Raising a lower bound with T1 and T2 operators, a few at a time: 6 electrons in 5 orbitals of the molecule CCC=N with its C2–C3–N–H11 dihedral at 80°, in a state of higher spin

The molecule C₃H₇N (SMILES CCC=N, with its heavy atoms numbered from the left), turned about its C3–N bond so that the dihedral C2–C3–N–H11 is 80° (from 0°). Bond lengths in Å: C2–C3 1.50; C3–N 1.25. We keep 6 electrons in 5 localized RHF/6-31G* orbitals, and freeze the other 26. Filled in the mean field: 1 = σ(C2–C3), 2 = sp(N), 3 = sp(C3) − sp(N). Empty: 4 = π*(C3–N), 5 = σ*(C2–C3).

Let a_p and b_p remove an up and a down electron from orbital p, and E_pq = a_p†a_q + b_p†b_q. Then H = Σ h_pq E_pq + ½ Σ (pq|rs) (E_pq E_rs − δ_qr E_ps) is defined by these rounded integrals, with h_pq = h_qp and (pq|rs) = (qp|rs) = (rs|pq). Any others are set to zero. That can drop small repulsion integrals, apart from their mean field, which we add to h. With that and the rounding, this H is only a model of the active space. Energies are in millihartree.
h11 = −2668, h22 = −2625, h33 = −2696, h44 = −2286, h55 = −1685, h12 = 106, h13 = −14, h14 = −21, h15 = 223, h23 = 58, h24 = 7, h25 = 62, h34 = 112, h35 = 14, h45 = 18
(11|11) = 725, (11|22) = 280, (11|33) = 313, (11|44) = 439, (11|55) = 642, (22|22) = 661, (22|33) = 526, (22|44) = 443, (22|55) = 298, (33|33) = 572, (33|44) = 478, (33|55) = 325, (44|44) = 543, (44|55) = 438, (55|55) = 623
(12|12) = 5, (13|13) = 7, (14|14) = 27, (15|15) = 150, (23|23) = 36, (24|24) = 17, (25|25) = 19, (34|34) = 111, (35|35) = 10, (45|45) = 25
(11|12) = 15, (11|13) = 10, (11|14) = −8, (11|15) = −14, (11|23) = 6, (11|24) = −12, (11|25) = 46, (11|34) = 81, (11|45) = −4, (22|12) = −18, (22|13) = −7, (22|14) = 7, (22|15) = −46, (22|23) = −18, (22|24) = 8, (22|25) = −63, (22|34) = −97, (22|45) = 2, (33|12) = −15, (33|14) = 10, (33|15) = −60, (33|23) = −3, (33|24) = 9, (33|25) = −38, (33|34) = −84, (33|35) = −10, (44|12) = −14, (44|13) = 2, (44|14) = 8, (44|15) = −99, (44|24) = −5, (44|25) = −7, (44|34) = 24, (44|35) = −2, (44|45) = −3, (55|12) = 11, (55|13) = 7, (55|14) = −6, (55|15) = −5, (55|23) = 6, (55|24) = −11, (55|25) = 41, (55|34) = 72, (55|35) = 2, (55|45) = −3
(12|14) = −2, (12|15) = 19, (12|25) = 3, (13|14) = 12, (13|25) = 2, (13|34) = 7, (13|35) = −6, (13|45) = −11, (14|15) = −2, (14|24) = −3, (14|34) = 6, (14|35) = −10, (14|45) = −24, (15|24) = 3, (15|25) = 8, (15|34) = −27, (15|45) = −3, (23|24) = −16, (23|25) = 4, (23|34) = 11, (23|35) = −4, (23|45) = 4, (24|25) = −4, (24|34) = −16, (24|35) = 3, (25|34) = 30, (25|45) = −2, (34|35) = 4, (34|45) = −8, (35|45) = 10

Here we take a higher spin than the mean field has, and keep the same orbitals and geometry.

E₀ is the lowest energy of this finite-basis H for 6 electrons with total spin 1. ⟨H⟩ is linear in the moments γ_pq = ⟨E_pq⟩ and Γ(pq|rs) = ⟨E_pq E_rs⟩ − δ_qr γ_ps, the spin-free one- and two-electron reduced density matrices (RDMs). As H is real, we can take the state to be real, with γ_pq = γ_qp and Γ(pq|rs) = Γ(rs|pq) = Γ(qp|sr). Minimizing ⟨H⟩ over all values of the moments that meet a chosen set of necessary conditions is a semidefinite program, and gives a lower bound (the variational 2-RDM method, or bootstrap).

Our operators are the excitations E_pq, the triplet excitations M_pq = √6 b_p†a_q, the singlet pairs S_pq = b_q a_p + b_p a_q, the triplet pairs T_pq = √6 a_q a_p, the hole pairs S† and T†, and c_p = √2 a_p and c†. The square roots only clear fractions. Averaging a state over all directions of its spin leaves γ and Γ unchanged, so we always do so, for trial states too. Then γ and Γ determine the averages of our operators' products, through ⟨a_p†a_q⟩ = γ_pq/2, ⟨a_p†b_r†b_s a_q⟩ = [2Γ(pq|rs) + Γ(ps|rq)]/6 and ⟨a_p†a_r†a_s a_q⟩ = [Γ(pq|rs) − Γ(ps|rq)]/6, and the same with a and b exchanged.

The N-representability conditions that we impose are:
- Sum rules, two for the number of electrons and one for the total spin: Σ γ_pp = 6, Σ_r Γ(pq|rr) = 5γ_pq and Σ Γ(pq|qp) = −10.
- The square O†O has ⟨O†O⟩ ≥ 0 for every real combination O of the operators in a chosen basis, so that their moment matrix ⟨A†B⟩ is positive semidefinite. It has a block for each type of operator, and the constant 1 counts as type E. Complete blocks give the P (S, T), Q (S†, T†) and G (E, M) conditions.

For a cubic operator O, the three-body terms cancel in the anticommutator {O†, O} = O†O + OO†, which we take as its square. So ⟨{O†, O}⟩ ≥ 0 is one more condition on the same moments (Erdahl). Cubic operators in the basis get blocks of their own, with entries ⟨{A†, B}⟩. The blocks Ec and Ma hold the products E_pq c_r (spin 1/2) and M_pq a_r (spin 3/2), and if complete they give the T2 condition. Sc and Ta hold S_pq c_r (spin 1/2) and T_pq a_r (spin 3/2), and give T1. Not all are independent, as S_pq c_r + S_qr c_p + S_rp c_q = 0.

This H is small enough to diagonalize, so we do that first. To make a trial state, we take the main kets of the exact lowest state, and optimize and round their amplitudes. This trial state, which we don't normalize, gives an upper bound. In its kets, pq creates the singlet pair a_p†b_q† + a_q†b_p†, pp creates a_p†b_p†, and a lone p creates a_p†.
ψ = 500|11 33 2 4⟩ + 217|11 22 3 4⟩ + 89|11 44 2 3⟩ + 59|22 33 1 4⟩ − 38|33 55 2 4⟩ + 21|11 33 4 5⟩ − 17|22 55 3 4⟩ + 16|33 45 1 2⟩ − 15|11 33 2 5⟩ − 11|22 33 4 5⟩ + 9|22 45 1 3⟩ − 8|22 33 1 5⟩ − 7|44 55 2 3⟩ − 6|11 22 3 5⟩ + 6|11 34 2 5⟩ + 5|11 22 4 5⟩ − 5|11 25 3 4⟩ + 5|13 44 2 5⟩ + 4|12 33 4 5⟩ + 4|15 33 2 4⟩ + 3|22 34 1 5⟩ + 3|33 55 1 4⟩ + 2|11 55 2 3⟩ − 2|11 55 2 4⟩ + 2|12 55 3 4⟩ + 2|22 44 1 5⟩
Its energy is U ≈ −9476.429, and its correlation energy, counted from the determinant of its most occupied natural orbitals, is 13.9. The orbitals hold 1.97, 1.16, 1.82, 1.02 and 0.02 electrons, each rounded separately. By the gap we mean U minus the lower bound, and by a gain or loss a rise or fall of the lower bound. We also use E₀ to judge our progress and decide when to stop.

We start with every linear and quadratic operator in the basis. The bound is then −9481.31.

At each step we look for single operators or small groups that would rule out the current minimizer, and shortlist them, mainly by cheap estimates that use ψ. We try each candidate by solving again, and keep the one that raises the bound most per operator. Those that we show or work through are picked afterwards: the winner, and a sample that favours large gains and violations. Choices are made before rounding, and ties or very near ties are broken arbitrarily. Gains, losses and computed bounds follow from the rounded gaps, so a very small gain or loss shows as zero. Moments, matrix entries, weights and other diagnostics are each rounded from unrounded values, so they can disagree in the last digits, or show as zero when small. Numbers are computed in floating point unless they are called proved. Proved bounds are rounded outwards, and the windows between them come from the printed numbers, as do percentages. By the minimizer we mean the optimal moments, taken near their analytic centre if they aren't unique.

If a square averages to −v at the minimizer, forcing it up to zero should raise the bound by about kv²/2, where k is its stiffness. A new operator often gains more than that, since it allows other squares too. One extra solve gives the stiffness of every square: 1/k = gᵀ(∇²Φ)⁻¹g, where g is the gradient of that average with respect to the independent moments, and Φ = −μ Σ log det is the interior-point solver's barrier, summed over the blocks and scalar inequalities, at the central path's point with μ = gap/200.

Step 1. The gap is 4.88. We try 22 candidates, and show 9.
(a) The minimizer has Γ(12|21) = −1.159 (−1.143 in ψ; coefficient 5 in ⟨H⟩, counting every term with this moment) and γ22 = 1.177 (1.163 in ψ). For A = S12c5,
⟨{A†, A}⟩ = 4 − 2γ11 − 2γ22 − 2γ55 + 2Γ(11|22) + Γ(11|55) + 2Γ(12|21) + Γ(22|55) = −0.014
So O = A has ⟨{O†, O}⟩ = −0.014, against 0.0034 in ψ.
Adding S12c5 would give the enlarged matrix the lowest eigenvalue −0.014, whose eigenvector's square has stiffness 5700, which suggests a gain of 0.56. It gains 0.36.
(b) The minimizer has γ44 = 1.008 (1.025 in ψ). For A = E41c5,
⟨{A†, A}⟩ = 2γ44 + Γ(11|55) + 2Γ(14|41) − Γ(44|55) = −0.016
So O = A has ⟨{O†, O}⟩ = −0.016, against 0.0051 in ψ.
Adding E41c5 would give eigenvalue −0.016 and stiffness 7200, so we expect 0.92. It gains 0.67.
(c) The minimizer has Γ(11|44) = 1.98 (2.02 in ψ). For A = S14c5,
⟨{A†, A}⟩ = 4 − 2γ11 − 2γ44 − 2γ55 + 2Γ(11|44) + Γ(11|55) + 2Γ(14|41) + Γ(44|55) = −0.015
So O = A has ⟨{O†, O}⟩ = −0.015, against 0.0033 in ψ.
Adding S14c5 would give eigenvalue −0.015 and stiffness 9400, so we expect 1.1. It gains 0.63.
Gains from other candidates: E11c5 and E21c5 → 0.06; E11c5, E21c5 and E25c1 → 0.13; E41c1, E41c5 and E45c1 → 0.84; S12c5, S13c5 and S25c1 → 1.17; S12c5, S25c1 and S35c1 → 1.16; S15c4 and S45c1 → 0.65.
We keep E41c5, which takes two electrons from σ(C2–C3) and σ*(C2–C3) and puts one into π*(C3–N).

The dual solution is a certificate: it writes ⟨H⟩ as the bound plus nonnegative terms, such as weighted squares. A term's slack is its value in ψ, so the slacks add up to the gap and show where the bound, or ψ, falls short. In a tight certificate, an operator's square can therefore have a large weight only if the operator nearly annihilates ψ. A certificate's split into squares isn't unique, so squares that we quote in different places can come from different splits.

Step 2. The gap is 4.21. We try 51 candidates, and show 12.
(a) The minimizer has γ44 = 1.011 (1.025 in ψ). For A = E41c5 and B = E41c4,
⟨{A†, A}⟩ = 2γ44 + Γ(11|55) + 2Γ(14|41) − Γ(44|55) = 0
⟨{A†, B}⟩ = Γ(11|45) − Γ(44|45) = −0.080, ⟨{B†, B}⟩ = 2γ44 + Γ(11|44) + 2Γ(14|41) − Γ(44|44) = 1.95
So O = A + 0.04B has ⟨{O†, O}⟩ = −0.0033, against 0.0033 in ψ.
Adding E41c4 would give eigenvalue −0.0033 and stiffness 26000, so we expect 0.14. It gains 0.16.
(b) The minimizer has Γ(12|21) = −1.155 (−1.143 in ψ; coefficient 5 in ⟨H⟩) and γ22 = 1.173 (1.163 in ψ). For A = S12c5,
⟨{A†, A}⟩ = 4 − 2γ11 − 2γ22 − 2γ55 + 2Γ(11|22) + Γ(11|55) + 2Γ(12|21) + Γ(22|55) = −0.010
So O = A has ⟨{O†, O}⟩ = −0.010, against 0.0034 in ψ.
Adding S12c5 would give eigenvalue −0.010 and stiffness 6100, so we expect 0.31. It gains 0.24.
(c) The minimizer has Γ(25|52) = −0.021 (−0.010 in ψ; coefficient 19 in ⟨H⟩) and γ22 = 1.173 (1.163 in ψ). For A = S25c1,
⟨{A†, A}⟩ = 4 − 2γ11 − 2γ22 − 2γ55 + Γ(11|22) + Γ(11|55) + 2Γ(22|55) + 2Γ(25|52) = −0.009
So O = A has ⟨{O†, O}⟩ = −0.0090, against 0.0034 in ψ.
Adding S25c1 would give eigenvalue −0.0092 and stiffness 5600, so we expect 0.24. It gains 0.24.
Gains from other candidates: E22c1 → 0.05; E31c3 → 0.06; E33c1 → 0.05; E41c1 → 0.06; E42c1 → 0.05; E45c1 → 0.02; S12c5, S13c5 and S25c1 → 0.93; S12c5 and S25c1 → 0.52; S12c5, S25c1 and S35c1 → 0.94.
We keep S12c5, S25c1 and S35c1. Since S35c1 takes an electron from the nearly empty σ*(C2–C3), and its adjoint puts an electron into the nearly full σ(C2–C3), both nearly annihilate ψ, and its square averages to only 0.0080 there. The new certificate has S35c1 in the square of S12c5 − 0.88 S25c1 − 0.75 S35c1, with weight 23.

Step 3. The gap is 3.27. We try 51 candidates, and show 10.
Slack in each block or other part of the certificate, leaving out any that rounds to zero: E 1.52, M 0.23, S 0.33, S† 0.68, T† 0.09, Ec 0.29, Sc 0.13.
Terms with most slack, taking at most one from each block: the square of E45 − 0.53 E31 − 0.46 E34 + 0.31 E32 + … with weight 80 has 0.5; the square of E41c5 with weight 57 has 0.29; the square of S23† − 0.5 S22† + 0.36 S15† − 0.26 S34† + … with weight 100 has 0.28.
The off-diagonal moments that lower the minimizer's energy most, relative to ψ, are Γ(15|15) = −0.166 (−0.149 in ψ; coefficient 150 in ⟨H⟩), Γ(25|34) = −0.026 (0.000 in ψ; coefficient 60 in ⟨H⟩), γ12 = −0.101 (−0.095 in ψ; coefficient 212 in ⟨H⟩) and Γ(22|34) = −0.138 (−0.144 in ψ; coefficient −194 in ⟨H⟩).
The minimizer has γ44 = 1.017 (1.025 in ψ). For A = E41c5 and B = E41c4,
⟨{A†, A}⟩ = 2γ44 + Γ(11|55) + 2Γ(14|41) − Γ(44|55) = 0
⟨{A†, B}⟩ = Γ(11|45) − Γ(44|45) = −0.086, ⟨{B†, B}⟩ = 2γ44 + Γ(11|44) + 2Γ(14|41) − Γ(44|44) = 1.96
So O = A + 0.04B has ⟨{O†, O}⟩ = −0.0037, against 0.0033 in ψ.
Adding E41c4 would give eigenvalue −0.0038 and stiffness 24000, so we expect 0.17. It gains 0.17.
Other candidates:
add | lowest eigenvector of the enlarged matrix | eigenvalue −v | eigenvector's square in ψ | k | kv²/2 | gain
E21c2 | E41c5 + 0.022 E21c2 | −0.0010 | 0.0047 | 130000 | 0.07 | 0.05
E25c1 | E41c5 + 0.09 E25c1 | −0.00026 | 0.0049 | 95000 | <0.01 | 0.00
E32c1 | E41c5 + 0.05 E32c1 | −0.00064 | 0.0048 | 140000 | 0.03 | 0.03
E41c1, E45c1, E45c5 | 0.9 E41c5 − 0.5 E45c1 + 0.06 E41c1 − 0.05 E45c5 | −0.0048 | 0.0086 | 13000 | 0.15 | 0.17
E42c1 | E41c5 − 0.05 E42c1 | −0.00084 | 0.0049 | 110000 | 0.04 | 0.04
E43c1 | E41c5 + 0.016 E43c1 | −0.00041 | 0.0049 | 150000 | 0.01 | 0.02
S13c5 | 0.6 S12c5 + 0.6 S13c5 − 0.4 S25c1 − 0.3 S35c1 | −0.0049 | 0.0028 | 8000 | 0.10 | 0.10
S15c3 | 0.6 S35c1 − 0.6 S12c5 + 0.4 S15c3 + 0.4 S25c1 | −0.0031 | 0.0014 | 23000 | 0.11 | 0.10
S23c1 | 0.7 S35c1 − 0.6 S12c5 + 0.4 S25c1 + 0.023 S23c1 | −0.00071 | 0.0029 | 45000 | 0.01 | 0.02
We keep E41c4, which takes two electrons from σ(C2–C3) and π*(C3–N) and puts one into π*(C3–N). To see why E41c5 and E41c4 go together, note that E41c5|11 33 2 5⟩ = E41c4|11 33 2 4⟩. These kets have amplitudes −15 and 500 in ψ, so they cancel in E41c5 + 0.03 E41c4. Its square averages to 0.0032 in ψ, against 0.0051 for E41c5 alone. The new certificate has E41c4 in the square of E41c5 + 0.03 E41c4, with weight 62, and its cross terms with E41c4 supply −4.1 of the coefficient −6 of Γ(44|45) in ⟨H⟩.

Step 4. The gap is 3.10. We try 51 candidates, and show 12.
(a) The minimizer has Γ(12|31) = 0.342 (0.349 in ψ; coefficient 0 in ⟨H⟩) and γ55 = 0.022 (0.018 in ψ). For A = S13c5, B = S12c5 and C = S25c1,
⟨{A†, A}⟩ = 4 − 2γ11 − 2γ33 − 2γ55 + 2Γ(11|33) + Γ(11|55) + 2Γ(13|31) + Γ(33|55) = 0.003
⟨{A†, B}⟩ = −2γ23 + 2Γ(11|23) + 2Γ(12|31) + Γ(23|55) = −0.0057, ⟨{B†, B}⟩ = 4 − 2γ11 − 2γ22 − 2γ55 + 2Γ(11|22) + Γ(11|55) + 2Γ(12|21) + Γ(22|55) = 0.003
⟨{A†, C}⟩ = γ23 − Γ(11|23) − Γ(12|31) − Γ(23|55) − Γ(25|53) = 0.0029, ⟨{B†, C}⟩ = −2 + γ11 + γ22 + γ55 − Γ(11|22) − Γ(12|21) + Γ(15|51) − Γ(22|55) − Γ(25|52) = 0.0011, ⟨{C†, C}⟩ = 4 − 2γ11 − 2γ22 − 2γ55 + Γ(11|22) + Γ(11|55) + 2Γ(22|55) + 2Γ(25|52) = 0.002
So O = A + 0.9B − 0.7C has ⟨{O†, O}⟩ = −0.0093, against 0.0058 in ψ.
Adding S13c5 would give eigenvalue −0.0048 and stiffness 7600, so we expect 0.09. It gains 0.10.
(b) The minimizer has Γ(12|31) = 0.342 (0.349 in ψ; coefficient 0 in ⟨H⟩) and γ23 = −0.347 (−0.352 in ψ; coefficient 116 in ⟨H⟩). For A = S35c1, B = S12c5 and C = S15c3,
⟨{A†, A}⟩ = 4 − 2γ11 − 2γ33 − 2γ55 + Γ(11|33) + Γ(11|55) + 2Γ(33|55) + 2Γ(35|53) = 0.0047
⟨{A†, B}⟩ = γ23 − Γ(11|23) − Γ(12|31) − Γ(23|55) − Γ(25|53) = 0.0029, ⟨{B†, B}⟩ = 4 − 2γ11 − 2γ22 − 2γ55 + 2Γ(11|22) + Γ(11|55) + 2Γ(12|21) + Γ(22|55) = 0.0032
⟨{A†, C}⟩ = −2 + γ11 + γ33 + γ55 − Γ(11|55) + Γ(13|31) − Γ(15|51) − Γ(33|55) − Γ(35|53) = −0.0061, ⟨{B†, C}⟩ = γ23 − Γ(11|23) − Γ(12|31) + Γ(25|53) = 0.0028, ⟨{C†, C}⟩ = 4 − 2γ11 − 2γ33 − 2γ55 + Γ(11|33) + 2Γ(11|55) + 2Γ(15|51) + Γ(33|55) = 0.011
So O = A − 0.9B + 0.7C has ⟨{O†, O}⟩ = −0.0046, against 0.0048 in ψ.
Adding S15c3 would give eigenvalue −0.0030 and stiffness 23000, so we expect 0.10. It gains 0.10.
Gains from other candidates: E31c1 → 0.02; E41c1, E45c1 and E45c5 → 0.22; E41c2 → 0.09; E42c5 → 0.01; E45c5 → 0.05; S11c4 → 0.02; S12c3 → 0.02; S23c5 → 0.01; S45c1 → 0.01; S55c1 → 0.01.
We keep S13c5, which takes three electrons from σ(C2–C3), sp(C3) − sp(N) and σ*(C2–C3). Since S13c5 takes an electron from the nearly empty σ*(C2–C3), and its adjoint puts an electron into the nearly full σ(C2–C3), both nearly annihilate ψ, and its square averages to only 0.0082 there. The new certificate has S13c5 in the square of S25c1 − 0.93 S12c5 + 0.43 S35c1 − 0.42 S13c5, with weight 22, and its cross terms with S13c5 supply 8.1 of the coefficient 10 of Γ(35|53) in ⟨H⟩.

Step 5. The gap is 3.00. We try 69 candidates, and show 7.
(a) The minimizer has γ44 = 1.018 (1.025 in ψ) and Γ(45|54) = −0.011 (−0.006 in ψ; coefficient 25 in ⟨H⟩). For A = E41c5, B = E45c1, C = E41c1 and D = E45c5,
⟨{A†, A}⟩ = 2γ44 + Γ(11|55) + 2Γ(14|41) − Γ(44|55) = 0.0021
⟨{A†, B}⟩ = −γ44 − Γ(14|41) + Γ(15|51) − Γ(45|54) = 0.0009, ⟨{B†, B}⟩ = 2γ44 − Γ(11|44) + Γ(11|55) + 2Γ(45|54) = 0.0167
⟨{A†, C}⟩ = Γ(11|15) − Γ(14|45) − Γ(15|44) = −0.029, ⟨{B†, C}⟩ = Γ(11|15) + Γ(14|45) = 0.082, ⟨{C†, C}⟩ = γ44 + Γ(11|11) − Γ(11|44) = 0.96
⟨{A†, D}⟩ = Γ(14|45) + Γ(15|55) = 0.030, ⟨{B†, D}⟩ = −Γ(14|45) − Γ(15|44) + Γ(15|55) = −0.081, ⟨{C†, D}⟩ = Γ(15|15) = −0.16, ⟨{D†, D}⟩ = γ44 − Γ(44|55) + Γ(55|55) = 1.01
So O = A − 0.6B + 0.07C − 0.07D has ⟨{O†, O}⟩ = −0.0037, against 0.013 in ψ.
Adding E41c1, E45c1 and E45c5 would give eigenvalue −0.0056 and stiffness 12000, so we expect 0.19. They gain 0.21, and separately they gain 0.04, 0.01 and 0.04.
(b) The minimizer has γ44 = 1.018 (1.025 in ψ). For A = E41c5, B = E41c2 and C = E41c4,
⟨{A†, A}⟩ = 2γ44 + Γ(11|55) + 2Γ(14|41) − Γ(44|55) = 0.0021
⟨{A†, B}⟩ = Γ(11|25) − Γ(25|44) = −0.044, ⟨{B†, B}⟩ = 2γ44 + Γ(11|22) + 2Γ(14|41) − Γ(22|44) = 1.12
⟨{A†, C}⟩ = Γ(11|45) − Γ(44|45) = −0.065, ⟨{B†, C}⟩ = Γ(11|24) − Γ(24|44) = 0.06, ⟨{C†, C}⟩ = 2γ44 + Γ(11|44) + 2Γ(14|41) − Γ(44|44) = 1.97
So O = A + 0.04B + 0.03C has ⟨{O†, O}⟩ = −0.0016, against 0.0017 in ψ.
Adding E41c2 would give eigenvalue −0.0016 and stiffness 110000, so we expect 0.14. It gains 0.09.
Gains from other candidates: E11c5, E31c5 and E33c5 → 0.06; S11c5, S14c5 and S23c1 → 0.08; S11c5, S15c4 and S35c4 → 0.04; S14c5 → 0.01; S34c1 → 0.00.
We keep E41c2, which takes two electrons from σ(C2–C3) and sp(N) and puts one into π*(C3–N). Note that E41c5|11 33 4 5⟩ = −E41c2|11 33 2 4⟩. These kets have amplitudes 21 and 500 in ψ, so they cancel in E41c5 + 0.042 E41c2. Its square averages to 0.0035 in ψ, against 0.0051 for E41c5 alone. The new certificate has E41c2 in the square of E41c5 + 0.03 E41c2 + 0.03 E41c4, with weight 62, and its cross terms with E41c2 supply −4.3 of the coefficient −14 of Γ(25|44) in ⟨H⟩.

Step 6. The gap is 2.914. We try 70 candidates, and show 7.
Gains from some candidates: E41c1, E42c1, E45c1, E45c3 and E45c5 → 0.360; E41c1, E45c1, E45c3 and E45c5 → 0.273; E45c5 → 0.047; S11c5 → 0.030; S14c5 → 0.011; S22c1 → 0.010; S33c1 → 0.014.
A larger group can help where its members can't. So when progress is slow, we may also add many of a block's operators at once, and repeatedly drop those that the certificate needs least. Of the groups along the way that are small enough for one step (never over 14) and keep over 15% of the gain that the pruning starts with, we take the one that gains most per operator. Blocks that are hardly violated or lack fewer than four operators are left out. A dash means that the operators added gain too little to be worth pruning, or that pruning left no such group. In block Ec the pruning starts from only 64 of the missing operators.
block | lowest eigenvalue if complete | missing operators | gain from all | group left by pruning | its gain | per operator
Ec | −0.024 | 122 | 2.470 | E41c1, E45c1, E45c2, E45c5 | 0.333 | 0.083
Ma | −0.0044 | 50 | 0.054 | – | – | –
Sc | −0.025 | 46 | 1.935 | S11c2, S11c4, S11c5, S22c1, S24c1, S33c1, S55c1, S55c2 | 0.340 | 0.043
We keep E41c1, E45c1, E45c2 and E45c5.

Step 7. The gap is 2.581. We try 51 candidates, and show 6.
Gains from some candidates: E21c5 → 0.022; E31c5 and E42c5 → 0.209; E35c3 → 0.013; S11c4 → 0.038; S11c5, S14c5 and S22c1 → 0.124; S14c5 → 0.023.
We again add many operators at once and prune them. In block Ec the pruning starts from only 64 of the missing operators.
block | lowest eigenvalue if complete | missing operators | gain from all | group left by pruning | its gain | per operator
Ec | −0.023 | 118 | 2.137 | E31c5, E32c1, E32c5, E33c1, E35c1, E35c2, E42c5 | 0.581 | 0.083
Ma | −0.0062 | 50 | 0.118 | – | – | –
Sc | −0.027 | 46 | 1.602 | S11c2, S11c4, S11c5, S22c1, S24c1, S33c1, S34c1, S35c2, S44c1, S55c1, S55c2 | 0.501 | 0.046
Ta | −0.00069 | 10 | 0.002 | – | – | –
We keep E31c5 and E42c5.

Step 8. The gap is 2.372. We try 50 candidates, and show 9.
Slack by part: E 0.90, M 0.21, S 0.15, S† 0.65, T† 0.09, Ec 0.27, Sc 0.10.
Off the diagonal, the energy is lowered most by γ12 = −0.103 (−0.095 in ψ; coefficient 212 in ⟨H⟩), Γ(25|34) = −0.026 (0.000 in ψ; coefficient 60 in ⟨H⟩) and Γ(22|34) = −0.139 (−0.144 in ψ; coefficient −194 in ⟨H⟩).
The minimizer has γ55 = 0.0206 (0.0178 in ψ) and Γ(25|52) = −0.015 (−0.010 in ψ; coefficient 19 in ⟨H⟩). For A = S25c1, B = S12c5, C = S35c1 and D = S11c4,
⟨{A†, A}⟩ = 4 − 2γ11 − 2γ22 − 2γ55 + Γ(11|22) + Γ(11|55) + 2Γ(22|55) + 2Γ(25|52) = 0.00250
⟨{A†, B}⟩ = −2 + γ11 + γ22 + γ55 − Γ(11|22) − Γ(12|21) + Γ(15|51) − Γ(22|55) − Γ(25|52) = 0.00157, ⟨{B†, B}⟩ = 4 − 2γ11 − 2γ22 − 2γ55 + 2Γ(11|22) + Γ(11|55) + 2Γ(12|21) + Γ(22|55) = 0.0026
⟨{A†, C}⟩ = −2γ23 + Γ(11|23) + 2Γ(23|55) + 2Γ(25|53) = −0.00125, ⟨{B†, C}⟩ = γ23 − Γ(11|23) − Γ(12|31) − Γ(23|55) − Γ(25|53) = 0.00092, ⟨{C†, C}⟩ = 4 − 2γ11 − 2γ33 − 2γ55 + Γ(11|33) + Γ(11|55) + 2Γ(33|55) + 2Γ(35|53) = 0.0042
⟨{A†, D}⟩ = −2Γ(12|45) − 2Γ(15|42) = −0.042, ⟨{B†, D}⟩ = 2Γ(12|45) = 0.036, ⟨{C†, D}⟩ = −2Γ(13|45) − 2Γ(15|43) = −0.026, ⟨{D†, D}⟩ = 8 − 8γ11 − 4γ44 + 4Γ(11|11) + 4Γ(11|44) = 4.02
So O = A − 0.9B + 0.6C + 0.02D has ⟨{O†, O}⟩ = −0.0012, against 0.0047 in ψ.
Adding S11c4 would give eigenvalue −0.0012 and stiffness 49000, so we expect 0.035. It gains 0.051.
Other candidates:
add | eigenvector | −v | in ψ | k | kv²/2 | gain
E32c5 | 0.7 E31c5 − 0.6 E45c1 + 0.3 E41c5 − 0.1 E32c5 + … | −0.0041 | 0.0042 | 6100 | 0.051 | 0.090
E35c1 | 0.7 E41c5 − 0.6 E45c1 + 0.2 E35c1 − 0.2 E31c5 + … | −0.00083 | 0.0031 | 36000 | 0.012 | 0.028
E41c3 | 0.6 E31c5 − 0.5 E41c5 + 0.4 E42c5 − 0.017 E41c3 + … | −0.00044 | 0.0026 | 96000 | 0.009 | 0.013
E42c1 | 0.9 E45c1 − 0.5 E41c5 − 0.1 E42c5 + 0.1 E42c1 + … | −0.0024 | 0.0041 | 12000 | 0.035 | 0.078
E44c1 | 0.9 E45c1 − 0.3 E41c5 − 0.2 E42c5 + 0.04 E44c1 + … | −0.0019 | 0.0021 | 38000 | 0.069 | 0.094
E52c1 | 0.7 E45c1 − 0.4 E31c5 − 0.4 E41c5 − 0.009 E52c1 + … | −0.00017 | 0.0034 | 280000 | 0.004 | 0.011
S22c1, S24c1, S44c1 | 0.7 S35c1 − 0.4 S12c5 + 0.3 S25c1 − 0.3 S13c5 + … | −0.0029 | 0.0032 | 5400 | 0.023 | 0.066
S44c5 | 0.7 S12c5 − 0.6 S25c1 + 0.3 S44c5 − 0.2 S35c1 + … | −0.0026 | 0.0024 | 1200 | 0.004 | 0.015
We keep E44c1, which takes two electrons from σ(C2–C3) and π*(C3–N) and puts one into π*(C3–N).

Step 9. The gap is 2.278. We try 50 candidates, and show 9.
Terms with most slack: the square of E34 − 0.45 E22 + 0.28 E11 + 0.35 + … with weight 155 has 0.38; the square of S23† − 0.35 S22† + 0.35 S33† + 0.33 S15† + … with weight 123 has 0.30.
add | eigenvector | −v | in ψ | k | kv²/2 | gain
E22c5 | 0.9 E41c5 − 0.4 E31c5 − 0.2 E45c1 − 0.013 E22c5 + … | −0.00032 | 0.0021 | 92000 | 0.005 | 0.011
E31c1 | 0.7 E41c5 − 0.7 E45c1 + 0.08 E42c5 + 0.08 E31c1 + … | −0.0010 | 0.0019 | 64000 | 0.032 | 0.051
E32c5 | 0.7 E31c5 − 0.5 E45c1 + 0.4 E41c5 − 0.1 E32c5 + … | −0.0035 | 0.0038 | 6000 | 0.037 | 0.075
E35c5 | 0.7 E45c1 − 0.6 E41c5 + 0.3 E31c5 + 0.03 E35c5 + … | −0.0014 | 0.0021 | 39000 | 0.038 | 0.052
E42c3 | 0.7 E45c1 − 0.6 E31c5 − 0.4 E42c5 − 0.025 E42c3 + … | −0.00013 | 0.0022 | 240000 | 0.002 | 0.007
S11c4 | 0.6 S25c1 − 0.6 S12c5 + 0.3 S35c1 + 0.017 S11c4 + … | −0.0012 | 0.0017 | 50000 | 0.036 | 0.049
S15c4 | 0.7 S25c1 − 0.6 S12c5 + 0.3 S35c1 + 0.2 S15c4 + … | −0.00069 | 0.0016 | 18000 | 0.004 | 0.012
S44c5 | 0.7 S12c5 − 0.5 S25c1 + 0.3 S44c5 − 0.2 S35c1 + … | −0.0027 | 0.0025 | 1100 | 0.004 | 0.019
S55c4 | 0.7 S25c1 − 0.6 S12c5 + 0.4 S35c1 − 0.015 S55c4 + … | −0.00077 | 0.0024 | 58000 | 0.017 | 0.030
We keep E32c5, which takes two electrons from sp(N) and σ*(C2–C3) and puts one into sp(C3) − sp(N). Note that (E31c5)†|22 33 1 4⟩ = (E32c5)†|11 33 2 4⟩. These kets have amplitudes 59 and 500 in ψ, so they cancel in the adjoint of E31c5 − 0.12 E32c5. Its square averages to 0.0049 in ψ, against 0.027 for E31c5 alone. The new certificate has E32c5 in the square of E45c1 − 0.92 E31c5 − 0.16 E42c5 + 0.1 E32c5 + …, with weight 35.

Step 10. The gap is 2.203. We try 51 candidates, and show 4.
Gains from some candidates: E35c1 and E42c1 → 0.118; E42c1 → 0.067; S11c4 → 0.043; S44c5 and S45c1 → 0.073.
We again add many operators at once and prune them. In block Ec the pruning starts from only 64 of the missing operators.
block | lowest eigenvalue if complete | missing operators | gain from all | group left by pruning | its gain | per operator
Ec | −0.020 | 114 | 1.759 | E32c1, E35c1, E35c2 | 0.182 | 0.061
Ma | −0.0037 | 50 | 0.048 | – | – | –
Sc | −0.021 | 46 | 1.224 | S11c2, S11c4, S11c5, S14c5, S22c1, S24c1, S24c5, S33c1, S34c1, S44c1, S45c1, S55c1, S55c2, S55c3 | 0.560 | 0.040
Ta | −0.00055 | 10 | 0.001 | – | – | –
We keep E42c1, which takes two electrons from σ(C2–C3) and sp(N) and puts one into π*(C3–N).

Step 11. The gap is 2.136. We try 67 candidates, and show 10.
add | eigenvector | −v | in ψ | k | kv²/2 | gain
E35c1 | 0.8 E45c1 − 0.5 E41c5 − 0.3 E35c1 + 0.2 E42c5 + … | −0.0016 | 0.0033 | 19000 | 0.024 | 0.051
E35c5 | 0.7 E45c1 + 0.5 E31c5 − 0.5 E41c5 + 0.04 E35c5 + … | −0.0018 | 0.0025 | 27000 | 0.044 | 0.045
E41c3 | 0.9 E41c5 − 0.4 E31c5 − 0.07 E42c5 + 0.023 E41c3 + … | −0.00073 | 0.0017 | 140000 | 0.037 | 0.040
E51c5 | E41c5 − 0.2 E45c1 − 0.1 E31c5 − 0.08 E51c5 + … | −0.00020 | 0.0020 | 180000 | 0.004 | 0.010
E53c1 | 0.8 E45c1 − 0.4 E31c5 − 0.4 E41c5 + 0.013 E53c1 + … | −0.00059 | 0.0027 | 190000 | 0.033 | 0.040
S14c5 | 0.6 S25c1 + 0.6 S14c5 − 0.4 S12c5 + 0.4 S35c1 + … | −0.0043 | 0.0023 | 2200 | 0.020 | 0.016
S23c1 | 0.6 S25c1 − 0.6 S12c5 + 0.5 S35c1 + 0.015 S23c1 + … | −0.00029 | 0.0022 | 74000 | 0.003 | 0.008
S33c1 | 0.7 S25c1 − 0.6 S12c5 + 0.3 S35c1 − 0.008 S33c1 + … | −0.00040 | 0.0018 | 100000 | 0.008 | 0.016
S44c5, S45c1 | 0.6 S12c5 − 0.6 S25c1 + 0.3 S45c1 + 0.3 S44c5 + … | −0.0066 | 0.0026 | 1200 | 0.026 | 0.077
S45c1 | 0.7 S25c1 − 0.5 S12c5 − 0.3 S45c1 + 0.3 S35c1 + … | −0.0037 | 0.0028 | 4900 | 0.034 | 0.062
We keep S45c1, which takes three electrons from σ(C2–C3), π*(C3–N) and σ*(C2–C3). The new certificate has S45c1 in the square of S25c1 − 0.96 S12c5 + 0.52 S35c1 − 0.15 S45c1 + …, with weight 25, and its cross terms with S45c1 supply −15 of the coefficient −24 of Γ(11|24) in ⟨H⟩.

Step 12. The gap is 2.074. We try 67 candidates, and show 6.
add | eigenvector | −v | in ψ | k | kv²/2 | gain
E31c1 | 0.8 E41c5 − 0.6 E45c1 + 0.09 E31c5 + 0.07 E31c1 + … | −0.00083 | 0.0020 | 68000 | 0.023 | 0.040
E41c3 | 0.9 E41c5 − 0.3 E31c5 + 0.1 E45c1 + 0.022 E41c3 + … | −0.00066 | 0.0013 | 210000 | 0.046 | 0.046
E53c1 | 0.8 E45c1 − 0.4 E31c5 − 0.4 E41c5 + 0.013 E53c1 + … | −0.00057 | 0.0027 | 220000 | 0.036 | 0.042
S12c4 | 0.8 S12c5 − 0.5 S25c1 − 0.2 S35c1 + 0.03 S12c4 + … | −0.0010 | 0.0012 | 42000 | 0.021 | 0.033
S14c5 | 0.7 S12c5 − 0.5 S25c1 + 0.5 S14c5 + 0.1 S13c5 + … | −0.00073 | 0.0015 | 2900 | 0.001 | 0.001
S44c5 | 0.7 S12c5 − 0.5 S25c1 + 0.3 S44c5 − 0.2 S35c1 + … | −0.0033 | 0.0021 | 1000 | 0.005 | 0.015
We keep E41c3, which takes two electrons from σ(C2–C3) and sp(C3) − sp(N) and puts one into π*(C3–N).

In tables, O combines the new operators, and perhaps some already in the basis, so that its square has a negative average at the minimizer.

Steps 13 to 16, showing only what we keep:
step | gap | add | O | ⟨{O†, O}⟩ | in ψ | gain
13 | 2.028 | E53c1 | (no short one found with round coefficients and a sizeable violation) | – | – | 0.042
14 | 1.986 | E31c1 | (no short one found with round coefficients and a sizeable violation) | – | – | 0.040
15 | 1.946 | S12c4 | S12c5 − 0.7 S25c1 − 0.3 S35c1 + 0.04 S12c4 | −0.0011 | 0.0026 | 0.032
16 | 1.914 | E35c3 | (no short one found with round coefficients and a sizeable violation) | – | – | 0.030

Step 17. The gap is 1.884. We try 59 candidates, and show 6.
Gains from some candidates: E35c5 → 0.026; S11c2 → 0.022; S24c1, S35c4 and S44c5 → 0.023; S24c1, S44c5 and S45c3 → 0.022; S35c4 → 0.005; S44c5 → 0.014.
We again add many operators at once and prune them. In block Ec the pruning starts from only 64 of the missing operators.
block | lowest eigenvalue if complete | missing operators | gain from all | group left by pruning | its gain | per operator
Ec | −0.015 | 109 | 1.440 | E11c1, E21c2, E21c5, E22c1, E25c1, E25c2, E32c1, E35c1, E35c2, E43c1 | 0.281 | 0.028
Ma | −0.0020 | 50 | 0.017 | – | – | –
Sc | −0.017 | 44 | 0.908 | S11c2, S11c5, S22c1, S24c1, S24c5, S33c1, S34c1, S55c1, S55c2, S55c3 | 0.293 | 0.029
We keep S11c2, S11c5, S22c1, S24c1, S24c5, S33c1, S34c1, S55c1, S55c2 and S55c3.

Step 18. The gap is 1.591. We try 59 candidates, and show 4.
Slack by part: E 0.35, M 0.13, S 0.02, S† 0.49, T† 0.09, Ec 0.24, Sc 0.27.
Terms with most slack: the square of S23† − 0.33 S22† + 0.31 S24† + 0.3 S33† + … with weight 124 has 0.21; the square of E34 − 0.43 E22 − 0.29 E24 + 0.4 + … with weight 163 has 0.20; the square of E45c1 − 0.72 E31c5 − 0.47 E41c5 − 0.12 E45c2 + … with weight 40 has 0.16.
Off the diagonal, the energy is lowered most by Γ(25|34) = −0.022 (0.000 in ψ; coefficient 60 in ⟨H⟩), γ12 = −0.100 (−0.095 in ψ; coefficient 212 in ⟨H⟩) and Γ(22|34) = −0.1413 (−0.1442 in ψ; coefficient −194 in ⟨H⟩).
Gains from some candidates: E24c1 and E32c1 → 0.023; E35c5 → 0.046; S23c1 → 0.040; S25c4 → 0.006.
We again add many operators at once and prune them. In block Ec the pruning starts from only 64 of the missing operators.
block | lowest eigenvalue if complete | missing operators | gain from all | group left by pruning | its gain | per operator
Ec | −0.013 | 109 | 1.157 | E11c1, E11c5, E21c5, E25c1, E25c2, E34c5, E35c1, E43c1, E51c1 | 0.174 | 0.019
Ma | −0.00092 | 50 | 0.005 | – | – | –
Sc | −0.012 | 34 | 0.615 | S11c4, S45c2 | 0.129 | 0.065
We keep S11c4 and S45c2.

Steps 19 to 21, showing only what we keep:
step | gap | add | O | ⟨{O†, O}⟩ | in ψ | gain
19 | 1.462 | S23c1 | S25c1 − 0.3 S45c1 − 0.16 S22c1 − 0.16 S23c1 − 0.04 S33c1 + 0.03 S11c2 | −0.00067 | 0.0032 | 0.102
20 | 1.360 | S44c1 | S44c1 + 0.35 S34c1 + 0.03 S33c1 | −0.0040 | 0.0034 | 0.036
21 | 1.324 | S55c4 | (no short one found with round coefficients and a sizeable violation) | – | – | 0.030

At steps 4, 12 and 20 we also tried adding many operators at once and pruning them, but got no better small group. At step 15 we also tried adding many operators at once and pruning them. Along the way we also measured E32c1, E35c1 and E35c2 together, which would have gained 0.097. That is more per operator than our choice, but we passed them over for gaining too little in all. With 37 operators added, the bound is −9477.723 and the gap is 1.294. We stop here to keep the program small.

To judge what completing one block would gain, we can add up kv²/2 over the negative eigenvectors that it would have at the last minimizer:
block | lowest eigenvalue | Σ kv²/2 | gain
Ec | −0.0072 | 0.74 | 0.869
Ma | −0.00016 | <0.001 | 0.000
Sc | −0.0075 | 0.11 | 0.318
Ta | 0.0011 | 0 | 0.000
Completing every cubic block would leave a gap of 0.406.

The sum-of-squares certificate for the conditions that we chose, rounded to rational numbers and verified in exact arithmetic, proves E₀ ≥ −9477.724. These are some of its main squares:
weight | operator | slack
70 | S55c1 − 0.3 S11c5 − 0.29 S12c5 − 0.14 S55c2 + … | 0.14
67 | S45c1 − 0.23 S13c5 − 0.16 S24c5 + 0.15 S11c5 + … | 0.10
63 | S25c1 − 0.53 S11c5 − 0.17 S24c1 + 0.14 S12c5 + … | 0.08
51 | S12c5 − 0.29 S24c1 + 0.29 S13c5 − 0.27 S11c5 + … | 0.07
38 | S35c1 − 0.45 S11c5 + 0.38 S24c1 − 0.24 S24c5 + … | 0.08
2.9 | S44c1 + 0.9 S11c5 − 0.58 S24c1 − 0.31 S24c5 + … | 0.01
Note that S44c1|11 44 2 3⟩ = 2 S24c1|11 22 3 4⟩. These kets have amplitudes 89 and 217 in ψ, so they cancel in S44c1 − 0.82 S24c1. Its square averages to 0.047 in ψ, against 0.20 for S44c1 alone.

With the trial state, we have proved −9477.724 ≤ E₀ ≤ −9476.429, a window of 1.295, or 9.3% of ψ's correlation energy. Our earlier diagonalization gave E₀ ≈ −9476.532, so the lower bound is off by 1.192 and the upper by 0.103.